Which excitation classes a density-matrix bound needs: phosphinoborane (H₂BPH₂), (8e, 8o)

The model geometry is Cs, with these bond lengths in Å: B–P 1.86; B–H1, B–H2 1.20; P–H3, P–H4 1.41. Angles: H1–B–P 119°, H3–P–B 105°. Dihedrals: H1–B–P–H3 42°, H2–B–P–H3 −148°. H is the Coulomb Hamiltonian of 8 electrons in the 8 natural orbitals of a ¹A′ CASSCF/cc-pVDZ solution, with 8 inner orbitals (6 a′, 2 a″) kept full. This finite model is defined by its integrals in double precision, and its lower bounds say nothing about the continuum.

Orbitals (Cs labels; main atomic weights; outer means beyond the valence shells):
1 (a′): σ(B–P, P–H); P 3s 57%, B 2p 17%
2 (a″): σ(P–H); H3/H4 1s 53%, P 3p 44%
3 (a′): σ(B–P, P–H); P 3p 50%, H3/H4 1s 32%
4 (a′): on P; P 3p 73%, B 2p 13%
5 (a′): σ*(B–P, P–H); B 2p 33%, H3/H4 1s 23%, P 3p 22%, non-valence 16%
6 (a″): σ*(P–H); P 3p 53%, H3/H4 1s 44%
7 (a′): partly outer
8 (a′): σ*(B–P, P–H); H3/H4 1s 29%, P 3p 20%, P 3s 18%, non-valence 15%

The determinant Φ with occupations |22220000⟩ lies at −367.7236 hartree. E is H's lowest singlet eigenvalue, in millihartree (mEh) from there, and −E will be called the correlation energy. If operators are sorted by whether each index is filled or empty in Φ, which classes tighten the lower bound?

Energy bounds are rounded outwards (lower ones down, upper ones up). The gaps and percentages that follow come from the printed numbers.

⟨H⟩ is linear in the one- and two-electron density matrices (the moments), so its minimum under conditions that every state obeys is a lower bound, here certified in interval arithmetic. The minimizing moments are called the optimum. With annihilators a, occupations n = a†a and their total N, ⟨B†B⟩ ≥ 0 for any linear combination B of monomials aa (D), a†a† (Q) or a†a (G). For aaa (T1) or a†aa (T2), the three-electron terms cancel in ⟨B†B + BB†⟩ ≥ 0. The moments are spin-invariant, and obey the sum rules ⟨X(N − 8)⟩ = ⟨XS_z⟩ = 0 for X = 1 or a†a.

Full CI (924 ¹A′ functions) gives a state Ψ with the leading weights |22220000⟩ 0.949, |22202000⟩ 0.0093, |22111010⟩ 0.0062, |21121100⟩ 0.0046, |20220200⟩ 0.0041, |21120101⟩ 0.0030 and occupations 1.992, 1.973, 1.973, 1.957, 0.042, 0.025, 0.021, 0.017. Ψ proves E ≤ −65.344 and is numerically exact, so a lower bound's gap to that is its own slack. DQG gives E ≥ −82.01 in 0.2 s, a gap of 16.666 mEh, or 26% of the correlation energy.

Write o for an annihilator on the filled orbitals 1, 2, 3 and 4, and v for one on the empty 5, 6, 7 and 8. The column Φ has ⟨B†B⟩, or ⟨B†B + BB†⟩, in Φ for a monomial B on distinct spin orbitals. Moments are uncertified. Barring one class of monomials from the B of DQG gives:
class | monomials | Φ | E ≥ without it | factor on the gap
oo (D) | C(8,2) = 28 | 1 | −85.03 | ×1.18
ov (D) | 8×8 = 64 | 0 | −83.15 | ×1.07
vv (D) | C(8,2) = 28 | 0 | −85.15 | ×1.19
o†o† (Q) | C(8,2) = 28 | 0 | −88.7 | ×1.40
o†v† (Q) | 8×8 = 64 | 0 | −83.81 | ×1.11
v†v† (Q) | C(8,2) = 28 | 1 | −88.5 | ×1.39
o†o (G) | 8×8 = 64 | 0 | −98.8 | ×2.01
o†v (G) | 8×8 = 64 | 0 | −203.5 | ×8.29
v†o (G) | 8×8 = 64 | 1 | −200.0 | ×8.08
v†v (G) | 8×8 = 64 | 0 | −96.4 | ×1.86

Without vv, the optimum violates D, for example on orbitals 4 [on P], 5 [σ*(B–P, P–H)] and 6 [σ*(P–H)]. Take B₁ = a₄↓a₄↑, B₂ = a₅↓a₅↑ and B₃ = a₆↓a₆↑.
rounded mean of | Ψ | optimum
B₁†B₁ = n₄↑n₄↓ | 0.9730 | 0.9702
B₂†B₂ = n₅↑n₅↓ | 0.0122 | 0.0176
B₃†B₃ = n₆↑n₆↓ | 0.0068 | 0.0101
B₁†B₂ = a†₄↑a†₄↓a₅↓a₅↑ | −0.0961 | −0.1169
B₁†B₃ = a†₄↑a†₄↓a₆↓a₆↑ | −0.0233 | −0.0407
B₂†B₃ = a†₅↑a†₅↓a₆↓a₆↑ | 0.0053 | −0.0024
For B = B₁ + 6B₂ + 4B₃, the last column gives ⟨B†B⟩ = 0.9702 + 36×0.0176 + 16×0.0101 − 12×0.1169 − 8×0.0407 − 48×0.0024 = −0.0782, against 0.4358 in Ψ.

Without o†o†, the optimum violates Q, for example on orbitals 2 [σ(P–H)], 4 [on P] and 5 [σ*(B–P, P–H)]. Take B₁ = a†₅↑a†₅↓, B₂ = a†₄↑a†₄↓ and B₃ = a†₂↑a†₂↓.
rounded mean of | Ψ | optimum
B₁†B₁ = (1−n₅↑)(1−n₅↓) = 1 − n₅↑ − n₅↓ + n₅↑n₅↓ | 0.970 | 0.968
B₂†B₂ = (1−n₄↑)(1−n₄↓) = 1 − n₄↑ − n₄↓ + n₄↑n₄↓ | 0.016 | 0.017
B₃†B₃ = (1−n₂↑)(1−n₂↓) = 1 − n₂↑ − n₂↓ + n₂↑n₂↓ | 0.008 | 0.011
B₁†B₂ = a₅↓a₅↑a†₄↑a†₄↓ = a†₄↑a†₄↓a₅↓a₅↑ | −0.096 | −0.117
B₁†B₃ = a₅↓a₅↑a†₂↑a†₂↓ = a†₂↑a†₂↓a₅↓a₅↑ | −0.031 | −0.039
B₂†B₃ = a₄↓a₄↑a†₂↑a†₂↓ = a†₂↑a†₂↓a₄↓a₄↑ | 0.003 | −0.010
For B = B₁ + 5B₂ + 4B₃, the last column gives ⟨B†B⟩ = 0.968 + 25×0.017 + 16×0.011 − 10×0.117 − 8×0.039 − 40×0.010 = −0.313, against 0.410 in Ψ.

Without o†v, the optimum violates G, for example on orbitals 3 [σ(B–P, P–H)], 4 [on P], 5 [σ*(B–P, P–H)] and 7 [partly outer]. Take B₁ = a†₅↑a₄↑, B₂ = a†₅↓a₄↓ and B₃ = a†₃↑a₇↑.
rounded mean of | Ψ | optimum
B₁†B₁ = n₄↑(1−n₅↑) = n₄↑ − n₄↑n₅↑ | 0.972 | 0.942
B₂†B₂ = n₄↓(1−n₅↓) = n₄↓ − n₄↓n₅↓ | 0.972 | 0.942
B₃†B₃ = (1−n₃↑)n₇↑ = n₇↑ − n₃↑n₇↑ | 0.005 | 0.040
B₁†B₂ = a†₄↑a₅↑a†₅↓a₄↓ = −a†₄↑a†₅↓a₅↑a₄↓ | 0.003 | 0.000
B₁†B₃ = a†₄↑a₅↑a†₃↑a₇↑ = −a†₃↑a†₄↑a₇↑a₅↑ | −0.043 | −0.195
B₂†B₃ = a†₄↓a₅↓a†₃↑a₇↑ = −a†₃↑a†₄↓a₇↑a₅↓ | −0.035 | −0.178
For B = B₁ + B₂ + 4B₃, the last column gives ⟨B†B⟩ = 0.942 + 0.942 + 16×0.040 + 2×0.000 − 8×0.195 − 8×0.178 = −0.460, against 1.406 in Ψ.

Now add one three-index class to DQG. An eigenvalue is the least value of a condition's mean square over B with coefficients of norm 1, here at the DQG optimum (– if above −10⁻⁵).
class | monomials | Φ | eigenvalue | E ≥ | gap closed
ooo (T1) | C(8,3) = 56 | 1 | – | −82.01 | 0%
oov (T1) | C(8,2)×8 = 224 | 0 | −0.0048 | −77.37 | 28%
ovv (T1) | 8×C(8,2) = 224 | 0 | −0.0048 | −77.65 | 26%
vvv (T1) | C(8,3) = 56 | 1 | – | −82.01 | 0%
o†oo (T2) | 8×C(8,2) = 224 | 0 | −0.0018 | −81.83 | 1.1%
o†ov (T2) | 8×8×8 = 512 | 0 | −0.0055 | −77.95 | 24%
o†vv (T2) | 8×C(8,2) = 224 | 1 | – | −82.01 | 0%
v†oo (T2) | 8×C(8,2) = 224 | 1 | – | −82.01 | 0%
v†ov (T2) | 8×8×8 = 512 | 0 | −0.0063 | −77.81 | 25%
v†vv (T2) | 8×C(8,2) = 224 | 0 | −0.0012 | −81.88 | 0.8%

Within oov, the DQG optimum violates T1, for example on orbitals 2 [σ(P–H)], 3 [σ(B–P, P–H)], 4 [on P], 5 [σ*(B–P, P–H)] and 6 [σ*(P–H)]. Take B₁ = a₆↑a₄↑a₃↑ and B₂ = a₅↑a₄↑a₂↑ (braces are anticommutators).
rounded mean of | Ψ | DQG
{B₁†, B₁} = n₃↑n₄↑n₆↑ + (1−n₃↑)(1−n₄↑)(1−n₆↑) = 1 − n₃↑ − n₄↑ − n₆↑ + n₃↑n₄↑ + n₃↑n₆↑ + n₄↑n₆↑ | 0.0098 | 0.0109
{B₂†, B₂} = n₂↑n₄↑n₅↑ + (1−n₂↑)(1−n₄↑)(1−n₅↑) | 0.0038 | 0.0004
{B₁†, B₂} = [n₄↑ + (1−n₄↑)]a†₃↑a†₆↑a₅↑a₂↑ = a†₃↑a†₆↑a₅↑a₂↑ | −0.0049 | −0.0060
In the last column the cross term's size exceeds the Cauchy–Schwarz limit √(0.0109×0.0004) = 0.0021. For B = B₁ + 2B₂, ⟨B†B + BB†⟩ = 0.0109 + 4×0.0004 − 4×0.0060 = −0.0115, against 0.0054 in Ψ. Alone, this 2×2 block gives E ≥ −81.90, closing 0.7% of the gap.

Two classes in the same B also bring their cross terms. The best six of the 21 pairs within T1 or T2:
pair | their separate shares | E ≥ | gap closed
oov with vvv | 28% and 0% | −72.84 | 55%
o†vv with v†ov | 0% and 25% | −72.94 | 54%
ooo with ovv | 0% and 26% | −73.42 | 52%
o†ov with v†oo | 24% and 0% | −73.46 | 51%
o†oo with v†ov | 1.1% and 25% | −75.34 | 40%
o†ov with v†vv | 24% and 0.8% | −75.37 | 40%

Across oov and vvv, the DQG optimum violates T1, for example on orbitals 3 [σ(B–P, P–H)], 4 [on P], 5 [σ*(B–P, P–H)], 7 [partly outer] and 8 [σ*(B–P, P–H)]. Take B₁ = a₈↓a₈↑a₇↑, B₂ = a₅↑a₄↓a₃↑ and B₃ = a₇↑a₃↓a₃↑, with {B₁†, B₂} = 0.
rounded mean of | Ψ | DQG
{B₁†, B₁} = n₇↑n₈↑n₈↓ + (1−n₇↑)(1−n₈↑)(1−n₈↓) = 1 − n₇↑ − n₈↑ − n₈↓ + n₇↑n₈↑ + n₇↑n₈↓ + n₈↑n₈↓ | 0.9764 | 0.9805
{B₂†, B₂} = n₃↑n₄↓n₅↑ + (1−n₃↑)(1−n₄↓)(1−n₅↑) | 0.0069 | 0.0077
{B₃†, B₃} = n₃↑n₃↓n₇↑ + (1−n₃↑)(1−n₃↓)(1−n₇↑) | 0.0078 | 0.0023
{B₁†, B₃} = [n₇↑ + (1−n₇↑)]a†₈↑a†₈↓a₃↓a₃↑ = a†₈↑a†₈↓a₃↓a₃↑ | −0.0266 | −0.0418
{B₂†, B₃} = [n₃↑ + (1−n₃↑)]a†₄↓a†₅↑a₇↑a₃↓ = a†₄↓a†₅↑a₇↑a₃↓ | −0.0030 | −0.0044
For B = B₁ + 7B₂ + 15B₃, the last column gives ⟨B†B + BB†⟩ = 0.9805 + 49×0.0077 + 225×0.0023 − 30×0.0418 − 210×0.0044 = −0.3027, against 1.6415 in Ψ. Alone, this 3×3 block gives E ≥ −81.98, closing 0.2% of the gap.

Across o†vv and v†ov, the DQG optimum violates T2, for example on orbitals 2 [σ(P–H)], 3 [σ(B–P, P–H)], 5 [σ*(B–P, P–H)], 6 [σ*(P–H)] and 7 [partly outer]. Take B₁ = a†₂↓a₇↑a₆↑, B₂ = a†₇↓a₅↑a₃↑ and B₃ = a†₅↓a₇↑a₃↑, with {B₁†, B₂} = 0.
rounded mean of | Ψ | DQG
{B₁†, B₁} = (1−n₂↓)n₆↑n₇↑ + n₂↓(1−n₆↑)(1−n₇↑) = n₂↓ − n₂↓n₆↑ − n₂↓n₇↑ + n₆↑n₇↑ | 0.9717 | 0.9774
{B₂†, B₂} = n₃↑n₅↑(1−n₇↓) + (1−n₃↑)(1−n₅↑)n₇↓ | 0.0162 | 0.0210
{B₃†, B₃} = n₃↑(1−n₅↓)n₇↑ + (1−n₃↑)n₅↓(1−n₇↑) | 0.0077 | 0.0028
{B₁†, B₃} = −[n₇↑ + (1−n₇↑)]a†₅↓a†₆↑a₃↑a₂↓ = −a†₅↓a†₆↑a₃↑a₂↓ | 0.0333 | 0.0447
{B₂†, B₃} = −[n₃↑ + (1−n₃↑)]a†₅↑a†₅↓a₇↓a₇↑ = −a†₅↑a†₅↓a₇↓a₇↑ | −0.0069 | −0.0079
For B = B₁ − 5B₂ − 14B₃, the last column gives ⟨B†B + BB†⟩ = 0.9774 + 25×0.0210 + 196×0.0028 − 28×0.0447 − 140×0.0079 = −0.3064, against 0.9875 in Ψ. Alone, this 3×3 block gives E ≥ −81.96, closing 0.3% of the gap.

From the best pair, classes are added according to the eigenvalue that they expose at the last optimum.
added | eigenvalue | spin-adapted operators | E ≥ | gap over −E | DQG gap closed | seconds
oov, vvv | −0.0098 | 112 | −72.84 | 11% | 55% | 0.2
ovv | −0.0037 | 200 | −70.77 | 8.3% | 67% | 0.4
ooo | −0.0014 | 224 | −69.69 | 6.7% | 74% | 0.5
v†ov | −0.00059 | 416 | −69.61 | 6.5% | 74% | 0.6
o†vv | −0.0010 | 504 | −69.33 | 6.1% | 76% | 0.7
o†oo | −0.0011 | 592 | −68.12 | 4.2% | 83% | 1.0
o†ov | −0.00061 | 784 | −67.202 | 2.8% | 89% | 2.2
v†vv | −0.00044 | 872 | −66.342 | 1.5% | 94% | 3.2
v†oo | −0.00022 | 960 | −65.597 | 0.39% | 98% | 3.8

With 12% of the operators, oov and vvv bring 56% of what all of T1 and T2 bring.